8 particles with the logarithmic repulsion −ln r in a periodic 2D cell

8 identical classical particles lie in a periodic cell of area 8, which is a 60° rhombus. They and their images interact by v(r) = −ln r, in a uniform neutralizing background. Enclose e₀, the least value of the energy per particle e.

Bounds, including those on the frustration, are rounded outwards (lower ones down, upper ones up). Gaps come from the printed bounds.

The edges are 3.039, 3.039, and the wave exp(2πik·x) with indices (n₁ n₂) has k² = q/6.928, where q = n₁² + n₂² − n₁n₂. Take Ewald's split v = s + w with s = ½E₁(πr²), and let a hat denote the Fourier transform. Then e = b + ½ Σ s(r) + ½ Σ m ŵ(k). The first sum is over a particle's partners and images, averaged over particles, and the second over k ≠ 0, with m = |Σ exp(2πik·x)|²/64. The constant is b = [−ŝ(0) − w(0)]/2 = −0.68049. Both sums are nonnegative, so e₀ ≥ −0.6805.

A Bravais lattice fits if its reciprocal basis has integer indices with determinant ±8. The best found are:
basis | q | first three r (partners) | ½ Σ s | ½ Σ m ŵ | e, at most
(1 3) (3 1) | 7, 7 | 1.005 (4), 1.316 (2), 1.52 (2) | 0.01085 | 0.01363 | −0.6560
(2 0) (1 4) | 4, 13 | 0.76 (2), 1.37 (4), 1.52 (2) | 0.03219 | 0.04547 | −0.6028
(2 0) (2 4) | 4, 12 | 0.76 (2), 1.316 (2), 1.52 (6) | 0.0322 | 0.0455 | −0.6027
(1 2) (4 0) | 3, 16 | 0.658 (2), 1.316 (2), 1.52 (2) | 0.062 | 0.095 | −0.523
None of 304 numerical descents beats the first.

Following Delsarte and Yudin, move a function g(x) = Σ g_k cos(2πk·x)/8 from the first sum to the second. Both stay nonnegative if g lies below s summed over images and g_k ≥ −ŵ(k), and the bound rises by [g₀ − g(0)]/2. Linear programs find g, and Taylor bounds on boxes prove the inequality. Gaps are relative to the 0.0245 between b and the upper bound. Unused waves have g_k = 0, so their ½ Σ m ŵ is dropped, which is listed for the best trial on the same scale. The relaxed (dual) optimum can give an unused wave an impossible m ≤ −0.002, and the first with k² < 5.5 is named.
q up to | waves | lower bound | gap | dropped | violated | seconds
1 | 6 | −0.6748 | 77% | 56% | m(2 1) = −0.29 | 0.1
4 | 18 | −0.6713 | 62% | 56% | m(4 3) = −0.058 | 0.04
7 | 30 | −0.6635 | 31% | 1.8% | m(4 3) = −0.074 | 0.08
13 | 54 | −0.6595 | 14% | 0.20% | m(4 4) = −0.24 | 0.1
21 | 84 | −0.6591 | 13% | under 0.1% | – | 0.2
31 | 120 | −0.6591 | 13% | under 0.1% | – | 0.06
So −0.6591 ≤ e₀ ≤ −0.6560.

Some waves of the best certificate, with m averaged over those related by symmetry (uncertified; 0 means zero within the solvers' tolerance):
indices | number | q | k | ŵ | ŵ + g_k | m, relaxed | m, trial
(1 1) | 6 | 1 | 0.380 | 0.701 | 0.690 | 0 | 0
(2 1) | 6 | 3 | 0.658 | 0.0943 | 0.0776 | 0 | 0
(2 2) | 6 | 4 | 0.760 | 0.0449 | 0.0283 | 0 | 0
(3 2) | 12 | 7 | 1.005 | 0.00659 | 0 | 0.21 | 0.33
(3 3) | 6 | 9 | 1.140 | 0.00207 | 0 | 0.57 | 0
(4 2) | 6 | 12 | 1.316 | 0.000398 | 0 | 0.051 | 0.33
(4 3) | 12 | 13 | 1.370 | 0.000234 | 0.00091 | 0 | 0
(4 4) | 6 | 16 | 1.520 | 4.87×10⁻⁵ | 0.00070 | 0 | 0.33
(5 3) | 12 | 19 | 1.656 | 1.05×10⁻⁵ | 0 | 0.045 | 0
Over all waves, and from unrounded values, the trial's ½ Σ (ŵ + g_k) m is 23% of the gap, with 23% from (4 4), and its pairs' s − g is the rest.

The infinite triangular crystal has e = −0.66056. This cell provably frustrates it, by between 0.0014 and 0.0046 per particle.